Delsarte–Yudin and Cohn–Woo three-point bounds for 14 axes on ℝP³ with the logarithmic repulsion −ln r

N = 14 undirected axes in ℝ⁴ act as classical particles. Two at an angle θ have the distance r = sin θ. (As unit quaternions they are orientations of a rigid body, and θ is half the rotation angle.) The energy E sums −ln r over all 91 pairs, and E₀ is its minimum.

Bounds are rounded outwards (lower ones down, upper ones up). The percentages that pairs and triples leave or close come from the printed bounds, and shares of the slack are rounded so that they add up.

With t = cos²θ, a pair has f(t) = −½ ln(1 − t). The zonal polynomials of ℝP³ are P₁ = (4t − 1)/3, P₂ = (16t² − 12t + 1)/5, P₃ = (64t³ − 80t² + 24t − 1)/7, P₄ = (256t⁴ − 448t³ + 240t² − 40t + 1)/9, … By the addition theorem, each structure factor S_k = 1 + (1/7) Σ_pairs P_k(t) is a sum of squares. For h = Σ c_k P_k,
E = 98 c₀ − 7 h(1) + Σ_pairs (f − h) + 7 Σ_(k≥1) c_k S_k,
so E₀ ≥ 98 c₀ − 7 h(1) if h ≤ f and c₁, c₂, … ≥ 0.

Where should h touch f? The uniform moments are ⟨t^j⟩ = 1/4, 1/8, 5/64, … If S₁ to S_m vanished, a particle's 13 partners would have Σ t^j = 14⟨t^j⟩ − 1 = 5/2, 3/4, 3/32, … up to j = m. Rule m, the Gauss or Radau quadrature for these sums, puts w partners at each root t of a polynomial. As f's derivatives are nonnegative, its Hermite interpolant there is an h ≤ f. Each has c_k ≥ 0, and proves E₀ ≥ 7 Σ w f. The last column is the rule's own 1 + Σ w P_(m+1)(t), which no real configuration can make negative. All entries are calculated from the unrounded t and w.
m | polynomial | t (w) | f(t) | lower bound | S_(m+1)
1 | 26t − 5 | 5/26 (13) | 0.1068 | 9.717 | −0.86
2 | t(10t − 3) | 0 (4.67), 3/10 (8.33) | 0, 0.1783 | 10.4030 | 1.2
At m = 3, 32t² + 6t − 3 has a root outside (0, 1). Rule 2 has S₄ = 2.1, S₅ = −0.33, S₆ = 1.6, S₇ = 1.2, S₈ = 0.74. Imposing S_k ≥ 0 up to k = 14 gives 10.4140.

For an explicit h of degree 2, round the nodes to 0, 0.3, 0.3 (doubled where h is tangent). Calculated unrounded and shown to 6 decimals, f's divided differences are
order 0: 0, 0.178337, 0.178337
order 1: 0.594458, 0.714286
order 2: 0.399425
h = 0.594458t + 0.399425t(t − 0.3)
= 0.474631t + 0.399425t²
= 0.168586 + 0.58065 P₁ + 0.12482 P₂.
Here f − h = t(t − 0.3)² f⁽³⁾(ξ)/6 ≥ 0, h(1) = 0.874056 and E₀ ≥ 10.403.

Could real particles follow rule 2? Call its shells A, B. The polynomials ℓ_a = Σ ℓ_ak P_k that are 1 on shell a and 0 on the others are 0.1667 − 2.5 P₁, 0.8333 + 2.5 P₁. Sums of their products would be uniform averages, so a pair in shell c, at t, would carry 14 Σ ℓ_ak ℓ_bk P_k(t)/n_k − ℓ_a(1)δ_bc − ℓ_b(1)δ_ac triangles with the other sides a and b, where n_k = 1, 9 counts harmonics. The table uses the unrounded t and ℓ.
ab on c | Gram determinant (best signs) | count
AA on A | 1 | 1.815
AB on A | 0.7 | 1.852
BB on A | 0.4 | 6.481
AA on B | 0.7 | 1.037
AB on B | 0.4 | 3.63
BB on B | 0.429 | 3.704
The counts aren't all integers.

For three distinct particles x, y, z let u = x·y, v = x·z, p = y·z − uv and q = (1 − u²)(1 − v²). The zonal polynomials of the azimuths about x become Q₀ = 1, Q₁ = p, Q₂ = (3p² − q)/2, Q₃ = (5p³ − 3pq)/2, Q₄ = (35p⁴ − 30p²q + 3q²)/8, Q₅ = (63p⁵ − 70p³q + 15pq²)/8, … Averaged over triples, for i, j of the parity of k, M_k[i, j] = 12⟨u^i v^j Q_k⟩ + ⟨u^(i+j) (1 − u²)^k⟩ is positive semidefinite, by the same addition theorem, and the Gram determinant requires q ≥ p². A semidefinite program adds this up to total degree D, and interval arithmetic verifies its bound.
D | moments | nearest shells t (w) with w > 0.06, uncertified | lower bound | seconds
8 | 14 | 0.01 (5.1), 0.31 (7.9) | no gain | 0.1
12 | 33 | 0 (3.7), 0.09 (1.9), 0.31 (7.2), 0.42 (0.3) | 10.4258 | 0.3
16 | 63 | 2×10⁻⁵ (2.5), 0.06 (3.2), 0.24 (0.7), 0.33 (6.6) | 10.4344 | 0.95
20 | 107 | 0.0006 (2.8), 0.03 (1.2), 0.11 (2.2), 0.32 (6.5), 0.39 (0.4) | 10.4361 | 4.4
24 | 168 | 0.0007 (3.3), 0.06 (0.9), 0.12 (2.2), 0.33 (6.7) | 10.4366 | 35

The best of 1000 numerical descents has, numerically, 4 kinds of site (4 + 4 + 4 + 2), with t from 0 to 0.398. Its verified energy gives 10.4366 ≤ E₀ ≤ 10.4641. Random positions average 17.576, so the correlation energy (the amount that the upper bound saves) is 7.112. Pairs alone leave 0.70% of the correlation energy. Triples close 0% of that at D = 8, 23.6% at D = 12, 40.7% at D = 16, 44.1% at D = 20 and 45.1% at D = 24, leaving 0.39%.

At D = 16 the gain over pairs (uncertified) falls to 91% without q ≥ p², 16% without M₁, 4% without M₂, 23% without M₃, 85% without M₄ and 60% without M₅. It stays above 95% without M₀. These tests don't cover the other constraints. At D = 24, S₁ to S₆ are 0, 0.0037, 1.3, 1.7, 0.26, 1.1 in the relaxed optimum (where 0 means under 10⁻⁴) and 0.00015, 0.0054, 1.4, 1.4, 0.59, 0.94 in the trial. On the trial, the certificate's slack comes from M₅ (37%), penalized triangles (33%), M₄ (8%), M₃ (8%), M₂ (7%) and smaller terms (7%). No pair's slack can exceed the gap, so interval bounds on it show that a ground state has every r ≥ 0.23.